The dipole moment μ_z of H₂BPH₂ from density matrices under an energy cap

H₂BPH₂ has the twofold axis z pointing from B to P, and its two ends twisted by τ from the planar (yz) form. It has B–H = 1.20 Å, B–P = 1.79 Å, P–H′ = 1.40 Å, ∠HBP = 118°, ∠H′PB = 126° and τ = 0°. Ĥ is the Coulomb Hamiltonian of 8 electrons (16 more are frozen) in 8 orbitals: 2b₂² 3b₂² 7a₁² 2b₁² of Hartree–Fock (RHF) in cc-pVDZ, and the lowest 4 of the 6 virtual combinations closest to the STO-3G space. Its rounded integrals define a finite-basis problem, not the continuum one. Energies are in mEh, with totals counted from E(RHF) = −367.713 Eh. The Fock levels are 2b₂ −570 (48% on H′), 3b₂ −491 (46% on H), 7a₁ −490 (36% on B), 2b₁ −331 (82% on P), 3b₁ 236 (82% on B), 8a₁ 340 (43% on H′), 4b₂ 425 (50% on P) and 9a₁ 613 (43% on B). Percentages are uncertified weights of orbitals on sets of like atoms and, below, of vectors in excitations i → a of the RHF determinant (only the largest are listed).

ψ is the lowest of 480 ¹A₁ states (in C₂v), and A is the dipole moment μ_z, Σqz over all charges q, about the centre of nuclear charge (in D). Operators are projected on these states. Enclose ⟨A⟩ in ψ by semidefinite programs over the 337 elements of the one- and two-electron density matrices, given the electron number N, the spin S and an upper bound U on the energy. Bounds are rounded outwards. Widths are taken from the printed bounds; other table entries, intermediate steps and diagnostics use unrounded values.

The one-electron matrix of A has the rounded eigenvalues −6.13, −4.81, −2.23, −1.13, 1.53, 6.03, 6.46, 7.88, and the frozen electrons add −8.25. Filling the unrounded ones from either end with 4 pairs gives A₋ = −36.9 ≤ A ≤ A₊ = 35.6. Shell by shell, RHF gives −8.255 (frozen electrons) − 2×3.002 (2b₂) + 2×5.647 (3b₂) + 2×3.015 (7a₁) − 2×0.886 (2b₁) ≈ 1.29. Every state has ⟨O†O⟩ ≥ 0 for O ~ aa (D), a†a† (Q) and a†a (G), and ⟨O†O + OO†⟩ ≥ 0 for aaa (T1) and a†aa (T2). For O ~ a†a that keep its spin and spatial symmetry, the eigenstate ψ also obeys 7 Brillouin equations ⟨[Ĥ, O]⟩ = 0 (B) and, being the lowest, stability, ⟨[O†, [Ĥ, O]]⟩ ≥ 0 (St). So ⟨A⟩ lies between the extremes of A over all density matrices that pass these tests and have ⟨Ĥ⟩ ≤ U; no gap is needed. With U = −26.13, from full CI, verified dual solutions give these intervals, whose widths are in units of 0.261, the distance from RHF's 1.292 to the uncertified true 1.553:
conditions | largest block | seconds | energy ≥ | ⟨A⟩ | width
D and occupations ≤ 2 | 15 | 0.49 | −1635 | [−20.2, 22.4] | 160
DQ | 15 | 0.61 | −100 | [−3.6, 6.6] | 39
DQG | 22 | 1.3 | −35.2 | [−0.2, 3.3] | 13
DQG + B | 22 | 1.1 | −35.2 | [1.1, 2.2] | 4.2
DQG + T1 + T2 | 144 | 32 | −26.26 | [1.34, 1.77] | 1.6
DQG + T1 + T2 + B | 144 | 29 | −26.26 | [1.49, 1.62] | 0.50

B removes 69% of the DQG width. It cannot raise the energy bound, since the relaxed set is closed under orbital rotations. T1 and T2 take the distance from that bound to U from 9.07 to 0.13, for which a square-root law predicts a width of 3.5×√(0.13/9.07) ≈ 0.42; it is 0.43. Keeping occupations between 0 and 2, DQG + B gives [1.0, 2.3] without D, [0.9, 2.3] without Q and [−1.4, 3.9] without G.

On states of this N and S, with the squares O†O sorted by O's spin, the DQG certificates read, with rounded multipliers, A + 0.2 ⪰ 0.0945(U − Ĥ) + squares, whose mean in ψ includes 57% from singlet G, 19% from triplet G and 11% from singlet Q; and 3.3 − A ⪰ 0.0985(U − Ĥ) + squares, whose mean in ψ includes 55% from singlet G, 19% from triplet G and 11% from singlet D. DQG's extreme one-electron density matrices (uncertified) differ most in:
element | of A | at the minimum | in ψ | at the maximum
2b₁–3b₁ | 3.05 | −0.060 | 0.059 | 0.197
3b₂–4b₂ | 2.31 | −0.083 | −0.009 | 0.046
7a₁–8a₁ | 2.68 | −0.100 | −0.025 | 0.024
2b₂–4b₂ | 1.32 | −0.026 | 0.002 | 0.041
The minimum has |⟨[Ĥ, O]⟩| = 120 for the rotation of 7a₁ into 8a₁, and a violated doublet T2 condition, led by a†(8a₁) a(4b₂) a(2b₂). The maximum has |⟨[Ĥ, O]⟩| = 140 for the rotation of 2b₁ into 3b₁, and a violated doublet T2 condition, led by a†(3b₁) a(3b₁) a(2b₁).

Looser caps give these intervals, beside the extremes over genuine states under the same cap:
cap U | all ¹A₁ states (uncertified) | DQG | DQG + B | DQG + B + St
none | – | [−36.9, 35.6] | [−34.8, 31.7] | [−15.3, 15.6]
0 (RHF) | [−1.4, 4.6] | [−1.9, 5.1] | [0.6, 3.0] | [0.6, 3.0]
−25.2 (CISD) | [1.0, 2.1] | [−0.3, 3.4] | [1.0, 2.2] | [1.0, 2.2]
−26.13 (full CI) | [1.521, 1.585] | [−0.2, 3.3] | [1.1, 2.2] | [1.1, 2.2]

Under the RHF cap, DQG + B gives a narrower interval than perfect knowledge of which density matrices belong to states would. With no cap, B and St leave 43% of DQG's interval, and B alone 92%. The RHF value, 1.292, is first excluded by DQG + T1 + T2, and DQG + T1 + T2 + B proves that correlation in this space raises ⟨A⟩ by 0.19 to 0.33 D. ⟨A⟩ is positive, as DQG + B is the first to prove.